Temple and Schur bounds for Ni₃Cu₂ as a triangular bipyramid

Sites 1, 2, 3 are Ni²⁺ (s = 1); sites 4, 5 are Cu²⁺ (s = 1/2). H = Σ J Sᵢ·Sⱼ over 9 bonds (model values, cm⁻¹):
J = 45 on 1–5
J = 40 on 1–4, 2–4, 2–5, 3–4, 3–5
J = 12 on 1–2, 1–3, 2–3
Bound E(S), the lowest energy of total spin S, and find the ground state's spin.

Bounds are rounded outwards (lower ones down, upper ones up), and the squared elements w and the terms of Schur's sum are rounded up. Errors and differences come from the printed numbers.

With S(…) summing spins, H is H₀ = 12 S₁·S₃ + 12 S(1,3)·S₂ + 40 S(1,2,3)·S(4,5) plus V = 5 S₁·S₅. If S(1,3), S(1,2,3) and S(4,5) have spins a, b and c, H₀ has Kambe's levels ε = −14 b(b+1) − 20 c(c+1) + 20 S(S+1) − 36. Also 5 S₁·S₅ ≥ −5×(1/2)×(1 + 1) = −5.

By Weyl, a sector's nth level is at least its nth ε − 5; ρ is this bound for n = 2. Its first Kambe state has ⟨H⟩ = η ≥ E, where each bond of V adds J × projection factors × the dot product of the groups it joins. V's squared elements w to other states follow from 6j symbols, and only nonzero ones are listed. Temple gives E ≥ η − Σw/(ρ − η) if η < ρ. The Schur complement gives E ≥ L if L < ρ and Σ w/(ε − 5 − L) ≤ η − L.

S = 2, 8 multiplets: (a, b, c) = (2, 3, 1) at ε = −124, (1, 2, 1) at −40, (2, 2, 1) at −40, (1, 2, 0) at 0, …
  η = −124 + 5×(1/3)×(1/2)×(−4) = −382/3, between −127.33334 and −127.33333, and ρ = −45.
  To (1, 2, 1) at −40: w = 5²×7/60 < 2.917
  To (2, 2, 1) at −40: w = 5²×7/180 < 0.9723
  To (1, 2, 0) at 0: w = 5²×7/40 = 4.375
  To (2, 2, 0) at 0: w = 5²×7/120 < 1.459
  Temple: E ≥ −127.33334 − 9.7233/82.33333 ≥ −127.4515.
  Schur: L = −127.4282 works, as 2.917/82.4282 + 0.9723/82.4282 + 4.375/122.4282 + 1.459/122.4282 ≤ 0.03539 + 0.0118 + 0.03574 + 0.01192 = 0.09485 ≤ 0.09486.

S = 1, 9 multiplets: (a, b, c) = (1, 2, 1) at ε = −120, (2, 2, 1) at −120, (0, 1, 1) at −64, (1, 1, 1) at −64, …
  η = −120 + 5×(1/4)×(1/2)×(−3) = −121.875. The lowest ε is degenerate, so Weyl's E ≥ −125 stands.

Diagonalization certifies −127.422944 ≤ E(2) ≤ −127.422943. Errors from that upper end, relative to η − E ≈ −127.33333 + 127.422943 = 0.089613, with Schur and Ritz keeping the lowest Kambe states exactly:
  Weyl: ≥ −129 (1760%)
  Temple: ≥ −127.4515 (32%)
  1 state: ≥ −127.4282 (5.9%), ≤ −127.33333 (100%)
  3 states: ≥ −127.4249 (2.2%), ≤ −127.3780 (50%)
  5 states: ≥ −127.422944 (<0.01%), ≤ −127.422940 (<0.01%)
Second-order perturbation theory, −127.33333 − 2.917/84 − 0.9723/84 − 4.375/124 − 1.459/124 ≈ −127.4267, is too low by 4.2% of η − E.

For other spins Weyl gives E(0) ≥ −109 from (0, 1, 1), E(3) ≥ −9 from (2, 3, 1), E(4) ≥ 151 from (2, 3, 1). So S = 2 is lowest, by between −125 + 127.422943 = 2.422943 and −121.875 + 127.422944 = 5.547944 cm⁻¹.